Error bounds on the dipole moment μ_z of the resorufin anion

The resorufin anion, C₁₂H₆NO₃⁻, has the SMILES O=c1ccc2nc3ccc([O-])cc3oc-2c1, whose order numbers its heavy atoms. It is held planar, with these (y, z) in Å and their images under y → −y: O1 (−4.74, −1.34), C2 (−3.65, −0.73), C3 (−3.59, 0.74), C4 (−2.41, 1.42), C5 (−1.15, 0.74), N6 (0, 1.43), C12 (2.36, −1.41), C13 (1.19, −0.70), O14 (0, −1.39). Hydrogens lie on the outer bisectors, with C–H = 1.09 Å. Ĥ is the Coulomb Hamiltonian of 6 of its 18 valence π electrons (104 electrons in all are frozen) in 10 orbitals: π₇² π₈² π₉² of Hartree–Fock (RHF) in 6-31G, and the 7 virtual π combinations closest to the STO-3G space. Its rounded integrals define a finite-basis problem, not the continuum one. Energies are in mEh, with totals counted from E(RHF) = −736.647 Eh. The Fock levels are π₇ −247 (19% each on C3 and C9), π₈ −208 (25% each on C12 and C16), π₉ −124 (19% each on C5 and C7), π₁₀ 190 (27% on N6), π₁₁ 327 (19% each on C13 and C15), π₁₂ 354 (19% each on C4 and C8), π₁₃ 367 (13% each on C4 and C8), π₁₄ 426 (18% each on C10 and C2), π₁₅ 547 (13% each on C10 and C2) and π₁₆ 588 (11% each on C5 and C7). Percentages are uncertified weights of orbitals on atoms and, below, of vectors in excitations i → a of the RHF determinant (only the largest are listed).

ψ is the lowest of 2510 ¹A₁ states (in C₂v), and A is the dipole moment μ_z, Σqz over all charges q, about the centre of nuclear charge (in D). Operators are projected on these states. Enclose ⟨A⟩ in ψ from the means E, a and standard deviations σ, Δ of Ĥ, A in trial states φ: the normalized Møller–Plesset wavefunctions through a given order. A sharp floor under the second level may be used. Bounds are rounded outwards. Widths are taken from the printed bounds; other table entries, intermediate steps and diagnostics use unrounded values.

As an exception, ratios quoted in the text come from the printed numbers. Bounds on sin θ and the margin after ± are rounded up, and the worst-case cos θ down.

The one-electron matrix of A has the rounded eigenvalues −7.41, −6.07, −6.02, …, 3.91, 4.44, 5.82, and the frozen electrons add 4.93. Filling the unrounded ones from either end with 3 pairs gives A₋ = −34.1 ≤ A ≤ A₊ = 33.3. Shell by shell, RHF gives 4.932 (frozen electrons) − 2×4.065 (π₇) + 2×4.434 (π₈) − 2×0.301 (π₉) ≈ 5.07. The determinant's Δ² = 2×3.46² (π₉ → π₁₁) + 2×2.70² (π₇ → π₁₀) + 2×1.46² (π₈ → π₁₃) + 2×1.11² (π₇ → π₁₄) + 2×1.05² (π₈ → π₁₄) + 2×1.00² (π₈ → π₁₀) + … ≈ 7.13², and its σ² = 177² is 5.3% π₉² → π₁₀², 4.5% π₇² → π₁₀² and 4.2% π₇ π₉ → π₁₀ π₁₁. The second ¹A₁ level (62% π₈ → π₁₀), rounded down, is β = 182. A verified Cholesky factorization of Ĥ − β plus a rank-one term proves that only ψ lies below it (this step needs the whole matrix, and is not timed below).

Write ψ = φ cos θ + χ sin θ, with χ ⊥ φ. Any admixture of levels above β adds to the spread of φ's energy, so (Temple, Eckart) tan θ ≤ σ/(β − E), which for order 1 is 54.57/(182 + 34.0): at worst, sin θ = 0.2450 and cos θ = 0.9695. If B ⪰ 0 has mean b in φ, Cauchy–Schwarz gives ⟨B⟩ ≥ ⟨ψ|B|φ⟩²/b ≥ (b cos θ − Δ sin θ)²/b for a positive bracket (Weinhold). Here a = 5.00 and Δ = 6.568. For B = A + 34.1 the bracket is 39.10×0.9695 − 6.568×0.2450 = 36.30, so ⟨A⟩ ≥ −34.1 + 36.30²/39.10 ≈ −0.4. For B = 33.3 − A the bracket is 28.30×0.9695 − 6.568×0.2450 = 25.83, so ⟨A⟩ ≤ 33.3 − 25.83²/28.30 ≈ 9.8. Without Δ, the bound a ± (A₊ − A₋) sin θ = 5.00 ± 16.6 is 3.3 times as wide.

The same steps for each trial state, with the milliseconds taken to find it, give:
φ | dimension | ms | E | σ | a | Δ | sin θ ≤ | lower | upper
RHF | 1 | <0.1 | 0.0 | 177 | 5.07 | 7.13 | 0.698 | −20.5 | 25.1
order 1 | 133 | 4 | −34.0 | 54.6 | 5.00 | 6.57 | 0.245 | −0.4 | 9.8
order 2 | 1518 | 9 | −37.1 | 19.9 | 4.86 | 6.48 | 0.0905 | 3.3 | 6.3
order 3 | 2510 | 13 | −37.6 | 9.10 | 4.83 | 6.45 | 0.0414 | 4.2 | 5.5
order 4 | 2510 | 17 | −37.7 | 4.61 | 4.82 | 6.44 | 0.0210 | 4.53 | 5.11
order 6 | 2510 | 25 | −37.8 | 1.34 | 4.81 | 6.44 | 0.00609 | 4.73 | 4.90
order 8 | 2510 | 33 | −37.8 | 0.410 | 4.808 | 6.44 | 0.00187 | 4.783 | 4.832

The RHF value, 5.0695, is first excluded by order 6, and order 8 proves that correlation in this space lowers ⟨A⟩ by 0.237 to 0.287 D. ⟨A⟩ is positive, as order 2 is the first to prove. The width at order 8 is 19% of 0.263, the distance from RHF's 5.069 to the uncertified true 4.806.

Diagonalization (uncertified) gives E₀ = −37.76 and ⟨A⟩ = 4.8064, and locates the slack. For some of the trial states, the table compares the bound on sin θ that an exact E₀ would allow with the true value, and then shows what the error χ is made of and how much it changes ⟨A⟩:
φ | E − E₀ | Eckart's √((E − E₀)/(β − E₀)) | true sin θ | χ | unsigned cosine of χ and (A − a)φ | linear term, sin 2θ ⟨χ, Aφ⟩ | ⟨A⟩ − a
order 1 | 3.7 | 0.14 | 0.085 | 55% doubles | 0.17 | −0.19 | −0.19
order 2 | 0.63 | 0.054 | 0.040 | 53% doubles | 0.097 | −0.050 | −0.053
order 3 | 0.15 | 0.027 | 0.021 | 50% doubles | 0.097 | −0.026 | −0.027
order 4 | 0.043 | 0.015 | 0.012 | 52% doubles | 0.088 | −0.013 | −0.013
order 6 | 0.0040 | 0.0043 | 0.0036 | 54% doubles | 0.095 | −0.0044 | −0.0044

At order 2, the bound on sin θ is 2.3 times the truth: it allows for an error only 220 above E₀, while the root-mean-square excitation is 497. For order 2, (A − a)φ is 93% singles and χ mainly doubles, and taking the two as parallel overstates the linear term 10-fold.

With order 8's sin θ ≤ 0.00187, other observables are bounded too:
observable | range | RHF | a | Δ | lower | upper
kinetic energy, ½Σp² over the 6 active electrons (in Eh) | [7.97, 16] | 8.4685 | 8.5739 | 0.806 | 8.5709 | 8.5770
spatial extent, Σr² over the 6 active electrons, about the centre of nuclear charge (in a₀²) | [68, 370] | 236.29 | 235.40 | 34.8 | 235.27 | 235.54